Density-matrix bounds for trans-difluorodiazene (FNNF) as the N1–F1 bond stretches, (8e, 7o)

The model geometry is planar C2h, with these bond lengths in Å: N1–F1, N2–F2 1.35; N1–N2 1.22. Angle: F1–N1–N2 107°. Dihedral: F1–N1–N2–F2 180°. From there N1–F1 is set to r = 1.1, 1.35, 1.6, 2, 2.3, 2.7 and 3.4 Å, the pieces moving rigidly. At each point H is the Coulomb Hamiltonian of 8 electrons in the 7 natural orbitals of a ¹A′ CASSCF/cc-pVDZ solution, with 12 inner orbitals (10 a′, 2 a″) kept full. This finite model is defined by its integrals in double precision, and its lower bounds say nothing about the continuum.

Orbitals at 1.35 Å (Cs labels; main atomic weights):
1 (a′): mainly s; N1 2s 71%, N1 2p 13%
2 (a′): σ(N1–N2); N1 2p 49%, N2 2p 45%
3 (a′): σ(N1–F1); F1 2p 62%, N1 2p 35%
4 (a″): π(N1–N2); N 2p 97%
5 (a″): π*(N1–N2); N1 2p 48%, N2 2p 47%
6 (a′): σ*(N1–F1); N1 2p 48%, F1 2p 32%
7 (a′): σ*(N1–N2); N1 2p 34%, N2 2p 33%, N2 2s 15%

E(r) is H's lowest singlet eigenvalue, in millihartree (mEh) from −307.598 hartree. The correlation energy will mean its depth below the restricted Hartree–Fock solution of H that is reached from Φ, the closed-shell determinant of these orbitals with most weight in that state. How do the lower bounds hold up along this path, and do MP2 or coupled cluster fall below them?

Energy bounds are rounded outwards (lower ones down, upper ones up), and MP2, CCSD and CCSD(T) energies towards E. The bounds' gaps, and the percentages that follow, come from the printed numbers.

⟨H⟩ is linear in the one- and two-electron density matrices (the moments), so its minimum under conditions that every state obeys is a lower bound, here certified in interval arithmetic. The minimizing moments are called the optimum. With annihilators a, occupations n = a†a and their total N, ⟨B†B⟩ ≥ 0 for any linear combination B of monomials aa (D), a†a† (Q) or a†a (G). For aaa (T1) or a†aa (T2), the three-electron terms cancel in ⟨B†B + BB†⟩ ≥ 0. The moments are spin-invariant, and obey the sum rules ⟨X(N − 8)⟩ = ⟨XS_z⟩ = 0 for X = 1 or a†a.

Full CI gives the trial state Ψ (¹A′), which is numerically exact, so the gaps below are the lower bounds' own slack.
r | natural occupations | weight of Φ | correlation energy | E ≤
1.1 Å | 2.00 1.99 1.98 1.92 0.08 0.02 0.01 | 0.94 | 108 | −37.233
1.35 Å | 1.99 1.98 1.96 1.92 0.09 0.04 0.02 | 0.92 | 129 | −128.810
1.6 Å | 1.99 1.98 1.91 1.88 0.12 0.09 0.03 | 0.89 | 155 | −119.540
2 Å | 1.99 1.98 1.91 1.62 0.39 0.09 0.02 | 0.76 | 218 | −91.070
2.3 Å | 1.99 1.97 1.91 1.39 0.62 0.09 0.02 | 0.65 | 271 | −81.360
2.7 Å | 1.99 1.97 1.91 1.19 0.82 0.09 0.02 | 0.56 | 326 | −76.746
3.4 Å | 1.99 1.97 1.91 1.04 0.97 0.09 0.02 | 0.48 | 383 | −75.048

Lower bounds, with each gap as a share of the correlation energy:
r | DQ | DQG | DQG+T1 | DQG+T1+T2
1.1 Å | −300 (243%) | −46.28 (8.4%) | −40.61 (3.1%) | −37.510 (0.26%)
1.35 Å | −481 (273%) | −139.70 (8.4%) | −133.22 (3.4%) | −129.209 (0.31%)
1.6 Å | −521 (259%) | −130.70 (7.2%) | −124.41 (3.1%) | −120.040 (0.32%)
2 Å | −589 (228%) | −101.37 (4.7%) | −95.36 (2.0%) | −91.721 (0.30%)
2.3 Å | −592 (188%) | −91.80 (3.9%) | −85.68 (1.6%) | −82.082 (0.27%)
2.7 Å | −585 (156%) | −87.10 (3.2%) | −80.95 (1.3%) | −77.485 (0.23%)
3.4 Å | −586 (133%) | −85.24 (2.7%) | −79.13 (1.1%) | −75.784 (0.19%)
mean seconds | 0.08 | 0.1 | 0.3 | 1.9

Next is the DQG optimum, uncertified. An eigenvalue is the least value of a condition's mean square over B with coefficients of norm 1 (– if above −10⁻⁵).
r | DQG gap | largest difference from Ψ's occupations | T1 eigenvalue | T2 eigenvalue | gap closed by T1
1.1 Å | 9.047 | 0.012 | −0.0035 | −0.0053 | 63%
1.35 Å | 10.89 | 0.016 | −0.0050 | −0.0089 | 60%
1.6 Å | 11.16 | 0.016 | −0.0053 | −0.0095 | 56%
2 Å | 10.30 | 0.018 | −0.011 | −0.018 | 58%
2.3 Å | 10.44 | 0.019 | −0.013 | −0.021 | 59%
2.7 Å | 10.354 | 0.020 | −0.015 | −0.025 | 59%
3.4 Å | 10.192 | 0.020 | −0.016 | −0.027 | 60%

At 1.35 Å, Ψ has the leading weights |2222000⟩ 0.925, |2220200⟩ 0.033, |2202020⟩ 0.018 (digits are occupations of that point's natural orbitals, in order). The DQG optimum violates T1, for example on orbitals 1 [mainly s], 3 [σ(N1–F1)] and 6 [σ*(N1–F1)]. For B = a₆↑a₃↑a₁↓ (braces are anticommutators), {B†, B} = n₁↓n₃↑n₆↑ + (1−n₁↓)(1−n₃↑)(1−n₆↑) = 1 − n₁↓ − n₃↑ − n₆↑ + n₁↓n₃↑ + n₁↓n₆↑ + n₃↑n₆↑ has the mean 0.0008 in Ψ, but −0.0010 in that optimum. Alone, this inequality gives E ≥ −139.47, closing 2.1% of the gap.

That optimum also violates T2, for example on orbitals 3 [σ(N1–F1)], 4 [π(N1–N2)], 5 [π*(N1–N2)] and 6 [σ*(N1–F1)]. Take B₁ = a†₃↓a₆↑a₄↑ and B₂ = a†₃↓a₅↑a₃↑.
rounded mean of | Ψ | DQG
{B₁†, B₁} = (1−n₃↓)n₄↑n₆↑ + n₃↓(1−n₄↑)(1−n₆↑) = n₃↓ − n₃↓n₄↑ − n₃↓n₆↑ + n₄↑n₆↑ | 0.0587 | 0.0606
{B₂†, B₂} = n₃↑(1−n₃↓)n₅↑ + (1−n₃↑)n₃↓(1−n₅↑) | 0.0014 | −0.0004
{B₁†, B₂} = [(1−n₃↓) + n₃↓]a†₄↑a†₆↑a₅↑a₃↑ = a†₄↑a†₆↑a₅↑a₃↑ | −0.0077 | −0.0112
The last column's −0.0004 for B₂ is already impossible, and the cross term makes it worse. For B = B₁ + 4B₂, ⟨B†B + BB†⟩ = 0.0606 − 16×0.0004 − 8×0.0112 = −0.0354, against 0.0195 in Ψ. Alone, this 2×2 block gives E ≥ −139.53, closing 1.6% of the gap.

At 1.6 Å, where the DQG gap is largest in mEh, Ψ has the leading weights |2222000⟩ 0.887, |2220200⟩ 0.054, |2202020⟩ 0.031. The DQG optimum violates T2, for example on orbitals 3 [π(N1–N2)], 4 [σ(N1–F1)], 5 [σ*(N1–F1)] and 6 [π*(N1–N2)]. Take B₁ = a†₅↓a₆↑a₄↓ and B₂ = a†₅↓a₅↑a₃↓.
rounded mean of | Ψ | DQG
{B₁†, B₁} = n₄↓(1−n₅↓)n₆↑ + (1−n₄↓)n₅↓(1−n₆↑) = n₅↓ − n₄↓n₅↓ + n₄↓n₆↑ − n₅↓n₆↑ | 0.0946 | 0.0959
{B₂†, B₂} = n₃↓n₅↑(1−n₅↓) + (1−n₃↓)(1−n₅↑)n₅↓ | 0.0022 | 0.0009
{B₁†, B₂} = [(1−n₅↓) + n₅↓]a†₄↓a†₆↑a₅↑a₃↓ = a†₄↓a†₆↑a₅↑a₃↓ | −0.0088 | −0.0190
In the last column the cross term's size exceeds the Cauchy–Schwarz limit √(0.0959×0.0009) = 0.0093. For B = B₁ + 4B₂, ⟨B†B + BB†⟩ = 0.0959 + 16×0.0009 − 8×0.0190 = −0.0417, against 0.0594 in Ψ. Alone, this 2×2 block gives E ≥ −130.63, closing 0.6% of the gap.

That optimum also violates T1, for example on orbitals 3 [π(N1–N2)], 4 [σ(N1–F1)], 5 [σ*(N1–F1)] and 6 [π*(N1–N2)]. Take B₁ = a₆↑a₄↓a₄↑ and B₂ = a₅↑a₄↑a₃↓.
rounded mean of | Ψ | DQG
{B₁†, B₁} = n₄↑n₄↓n₆↑ + (1−n₄↑)(1−n₄↓)(1−n₆↑) = 1 − n₄↑ − n₄↓ − n₆↑ + n₄↑n₄↓ + n₄↑n₆↑ + n₄↓n₆↑ | 0.0949 | 0.0986
{B₂†, B₂} = n₃↓n₄↑n₅↑ + (1−n₃↓)(1−n₄↑)(1−n₅↑) | 0.0022 | 0.0030
{B₁†, B₂} = −[n₄↑ + (1−n₄↑)]a†₄↓a†₆↑a₅↑a₃↓ = −a†₄↓a†₆↑a₅↑a₃↓ | 0.0088 | 0.0190
In the last column the cross term's size exceeds the Cauchy–Schwarz limit √(0.0986×0.0030) = 0.0172. For B = B₁ − 5B₂, ⟨B†B + BB†⟩ = 0.0986 + 25×0.0030 − 10×0.0190 = −0.0164, against 0.0619 in Ψ. Alone, this 2×2 block gains next to nothing.

At 3.4 Å, Ψ has the leading weights |2222000⟩ 0.480, |2220200⟩ 0.443, |2202020⟩ 0.016. The DQG optimum violates T2, for example on orbitals 3 [π(N1–N2)], 4 [σ(N1–F1)], 5 [σ*(N1–F1)] and 6 [π*(N1–N2)]. Take B₁ = a†₃↓a₆↑a₄↑ and B₂ = a†₄↓a₅↑a₄↑.
rounded mean of | Ψ | DQG
{B₁†, B₁} = (1−n₃↓)n₄↑n₆↑ + n₃↓(1−n₄↑)(1−n₆↑) = n₃↓ − n₃↓n₄↑ − n₃↓n₆↑ + n₄↑n₆↑ | 0.470 | 0.471
{B₂†, B₂} = n₄↑(1−n₄↓)n₅↑ + (1−n₄↑)n₄↓(1−n₅↑) | 0.005 | 0.001
{B₁†, B₂} = −[n₄↑ + (1−n₄↑)]a†₄↓a†₆↑a₅↑a₃↓ = −a†₄↓a†₆↑a₅↑a₃↓ | −0.029 | −0.062
In the last column the cross term's size exceeds the Cauchy–Schwarz limit √(0.471×0.001) = 0.022. For B = B₁ + 5B₂, ⟨B†B + BB†⟩ = 0.471 + 25×0.001 − 10×0.062 = −0.124, against 0.305 in Ψ. Alone, this 2×2 block, the better of two tried, gives E ≥ −85.02, closing 2.2% of the gap.

MP2, CCSD (iterated from the CISD amplitudes) and CCSD(T) are floating-point values for the same H, on the restricted Hartree–Fock solution that Φ relaxes to. A value below a lower bound is marked with the first rung that shows it. Unmarked values lie above E.
r | HOMO–LUMO gap (hartree) | MP2 | CCSD | CCSD(T)
1.1 Å | 0.76 | −17.1 | −36.43 | −36.77
1.35 Å | 0.77 | −103.0 | −127.92 | −128.28
1.6 Å | 0.71 | −83.0 | −118.47 | −119.03
2 Å | 0.46 | −27.0 | −88.1 | −90.910
2.3 Å | 0.34 | −2.3 | −76.9 | −82.43 < DQG+T1+T2
2.7 Å | 0.25 | −0.4 | −71.2 | −80.3 < DQG+T1+T2
3.4 Å | 0.16 | −58.1 | −68.9 | −82.0 < DQG+T1
CCSD(T) is below this H's exact energy at 2.3 Å, 2.7 Å and 3.4 Å, at 3.4 Å by at least −75.784 − (−82.0) = 6.216 mEh (1.6% of the correlation energy).

One point's lower bound and another's upper bound enclose E(3.4 Å) − E(1.35 Å), which the trial energies put at 53.762.
conditions | at least | at most | width over that
DQG | −85.24 − (−128.810) = 43.57 | −75.048 − (−139.70) = 64.652 | 39%
DQG+T1 | −79.13 − (−128.810) = 49.68 | −75.048 − (−133.22) = 58.172 | 16%
DQG+T1+T2 | −75.784 − (−128.810) = 53.026 | −75.048 − (−129.209) = 54.161 | 2.1%
DQG+T1 proves that 1.35 Å is the lowest of these points in this orbital space, whereas DQG cannot rule out 1.6 Å.